Energy bounds for the spin-1 XX chain with random bonds

An infinite chain has spins Sₙ of length 1 (ħ = 1). A bond of type A adds 0.5 (SˣₙSˣₙ₊₁ + SʸₙSʸₙ₊₁) to H, and one of type B adds SˣₙSˣₙ₊₁ + SʸₙSʸₙ₊₁. Each site adds 0.5 (Sᶻₙ)². Each bond is independently A with probability 1/4. Bound the ground-state energy per site, e.

Bounds are rounded outwards (lower ones down, upper ones up). Gaps and percentages come from the printed numbers.

Share each term equally among the windows of three spins that hold it. H is the sum of the windows' operators, so e is at least the mean of their lowest levels.

bonds | frequency | operator | lowest level
AA | 1/16 | 0.25 (Sˣ₁Sˣ₂ + Sʸ₁Sʸ₂) + 0.25 (Sˣ₂Sˣ₃ + Sʸ₂Sʸ₃) + (1/6) (Sᶻ₁)² + (1/6) (Sᶻ₂)² + (1/6) (Sᶻ₃)² | −0.42298
AB | 3/16 | 0.25 (Sˣ₁Sˣ₂ + Sʸ₁Sʸ₂) + 0.5 (Sˣ₂Sˣ₃ + Sʸ₂Sʸ₃) + (1/6) (Sᶻ₁)² + (1/6) (Sᶻ₂)² + (1/6) (Sᶻ₃)² | −0.73071
BA | 3/16 | 0.5 (Sˣ₁Sˣ₂ + Sʸ₁Sʸ₂) + 0.25 (Sˣ₂Sˣ₃ + Sʸ₂Sʸ₃) + (1/6) (Sᶻ₁)² + (1/6) (Sᶻ₂)² + (1/6) (Sᶻ₃)² | −0.73071
BB | 9/16 | 0.5 (Sˣ₁Sˣ₂ + Sʸ₁Sʸ₂) + 0.5 (Sˣ₂Sˣ₃ + Sʸ₂Sʸ₃) + (1/6) (Sᶻ₁)² + (1/6) (Sᶻ₂)² + (1/6) (Sᶻ₃)² | −1.01844

So e ≥ −0.8734.

From above, cut the chain into blocks in symmetrized ground states, so that cut bonds average to zero. For example, open blocks have ground energies −0.366 for A, −1.000 for B, −1.053 for AAA, −1.648 for AAB, −1.615 for ABA, −2.174 for ABB, −2.248 for BAB and −2.739 for BBB. Cuts chosen from left to right, each after seeing the bonds of the longest allowed block and the next bond, give e ≤ −0.439 for blocks of up to 2 spins, −0.609 for 4, −0.668 for 6 and −0.696 for 8.

In the optimized lower bounds below, each window may pass to the next any operator on their common spins, which can beat the shares printed above. A gap is the distance to −0.696, as a fraction of that bound's depth below the infinite-temperature energy of 1/3.

spins | words | equal shares | gap | optimized | gap | time
3 | 4 | −0.8734 | 17% | −0.854 | 15% | 0.4 s
4 | 8 | −0.837 | 14% | −0.811 | 11% | 2 s

Hence −0.811 ≤ e ≤ −0.696. The lower bound comes from the optimized windows of four spins in this table, by a separate certificate that is not printed. As an uncertified estimate, a matrix-product state on a typical sample of 1500 bonds has −0.758 per site, which suggests that roughly 54% of this gap is the upper bound's.